Quantum Max Cut on a 3-regular graph with 12 vertices and 18 edges

On 12 qubits, hᵢⱼ = (1 − SWAPᵢⱼ)/2 projects on a singlet. Bound the top eigenvalue λ of Σ hᵢⱼ over the 18 edges 1–2, 1–3, 1–11, 2–3, 2–6, 3–4, 4–5, 4–12, 5–6, 5–12, 6–7, 7–8, 7–9, 8–9, 8–10, 9–10, 10–11, 11–12.

Bounds are rounded outwards (lower ones down, upper ones up). Percentages come from the printed bounds, and the share of λ that the matching achieves is rounded down.

Any state's score bounds λ from below. A maximum cut, {1,4,6,9,10,12} | {2,3,5,7,8,11}, misses 2–3, 4–12, 7–8, 9–10, and scores 14/2 as a product state. Singlets on the matching 1–11, 2–3, 4–12, 5–6, 7–9, 8–10 leave 1/4 on the other edges, and score 6 + 12/4 = 9.

From above, a star of d edges has Σh ≤ (d+1)/2, so the positive parts of 2⟨h⟩ − 1 form a fractional matching. Its dual, yᵢ + yⱼ ≥ 1 with y = 1/2 on every vertex, gives λ ≤ (18 + 6)/2 = 12.

Squares of Hermitian operators are nonnegative, and expand by h² = h and {hᵢⱼ, hᵢₖ} = (hᵢⱼ + hᵢₖ − hⱼₖ)/2. Images are under the 8 symmetries generated by (8 9), (1 2)(5 12)(6 11)(7 10) and (1 12)(2 5)(3 4).
  (10 − 3h₆,₇ − 6(h₇,₈ + h₇,₉))² = 100 − 33h₆,₇ − 57(h₇,₈ + h₇,₉) − 9(h₆,₈ + h₆,₉) − 18h₈,₉, weight 4, 2 images
  (7 − 4(h₁,₁₁ + h₁₁,₁₂) − 2h₁₀,₁₁)² = 49 − 28(h₁,₁₁ + h₁₁,₁₂) − 16h₁₀,₁₁ − 4(h₁,₁₀ + h₁₀,₁₂) − 8h₁,₁₂, weight 11, 2 images
  (3 − 2(h₁,₂ + h₁,₃ + h₂,₃))² = 9 − 6(h₁,₂ + h₁,₃ + h₂,₃), weight 52, 2 images
  (3 − 2(h₇,₈ + h₇,₉ + h₈,₉))² = 9 − 6(h₇,₈ + h₇,₉ + h₈,₉), weight 14, 2 images
The weighted sum is ≥ 0, with constant 2×4×100 + 2×11×49 + 2×52×9 + 2×14×9 = 3066. Dropping non-edges, each coefficient of −h should reach 312:
  1–2, 5–12: 52×6 = 312
  1–3, 2–3, 4–5, 4–12: 52×6 = 312
  1–11, 2–6, 5–6, 11–12: 11×28 = 308, short by 4 each
  3–4: 0, short by 312
  6–7, 10–11: 4×33 + 11×16 = 308, short by 4 each
  7–8, 7–9, 8–10, 9–10: 4×57 + 14×6 = 312
  8–9: 2×4×18 + 2×14×6 = 312
Since h ≤ 1, λ ≤ (3066 + 336)/312 < 10.9039.

Diagonalization certifies 10.11274 ≤ λ ≤ 10.11275. Measured from the lower end, the stars are 19% off and these squares 7.8%. At level k of a hierarchy, a semidefinite program finds the best sum of squares of degree-k polynomials in Paulis or swaps:
  Pauli level 1 (21 moments): λ ≤ 13.2692, 31% off
  swap level 1 (329 moments): λ ≤ 10.3761, 2.6% off
  Pauli level 2 (329 moments, 0.2 s): λ ≤ 10.1698, 0.56% off
  swap level 1 plus products of two edges (1113 moments, 1 s): λ ≤ 10.11285, 0.0011% off

Uncertified ⟨h⟩ at swap level 1 (in brackets, the top eigenstate), for one edge of each symmetry class: 0.65 (0.64) on 1–2, 0.41 (0.35) on 1–3, 0.69 (0.70) on 1–11, 0.85 (0.91) on 3–4, 0.51 (0.41) on 6–7, 0.69 (0.73) on 7–8, 0.09 (0.00) on 8–9. The relaxation puts 12.028 on the 36 pairs within {1…7,11,12}, where a total spin ≥ 1/2 allows (9 − 1)(9 + 3)/8 = 12. That constraint with its symmetry images gives 10.3743, closing 1% of the gap.

Total spin 6 scores 0. For each lower total spin S, the top eigenvalue, and its bound from swap level 1 with ⟨hS²⟩ = S(S+1)⟨h⟩ imposed:
  S = 5, irrep [11,1], dimension 12 − 1 = 11: x/2 ≈ 2.585, where x³ − 10x² + 30x − 26 = 0; bound 2.794
  S = 4, irrep [10,2], dimension 66 − 12 = 54: 4.972; bound 5.439
  S = 3, irrep [9,3], dimension 220 − 66 = 154: 6.984; bound 7.567
  S = 2, irrep [8,4], dimension 495 − 220 = 275: 8.502; bound 9.061
  S = 1, irrep [7,5], dimension 792 − 495 = 297: 9.494; bound 10.028
  S = 0, irrep [6,6], dimension 924 − 792 = 132: 10.113; bound 10.362
Only S = 0 has a bound reaching λ.

By the printed squares alone, the matching achieves 9/10.9039 ≥ 82.5% of λ.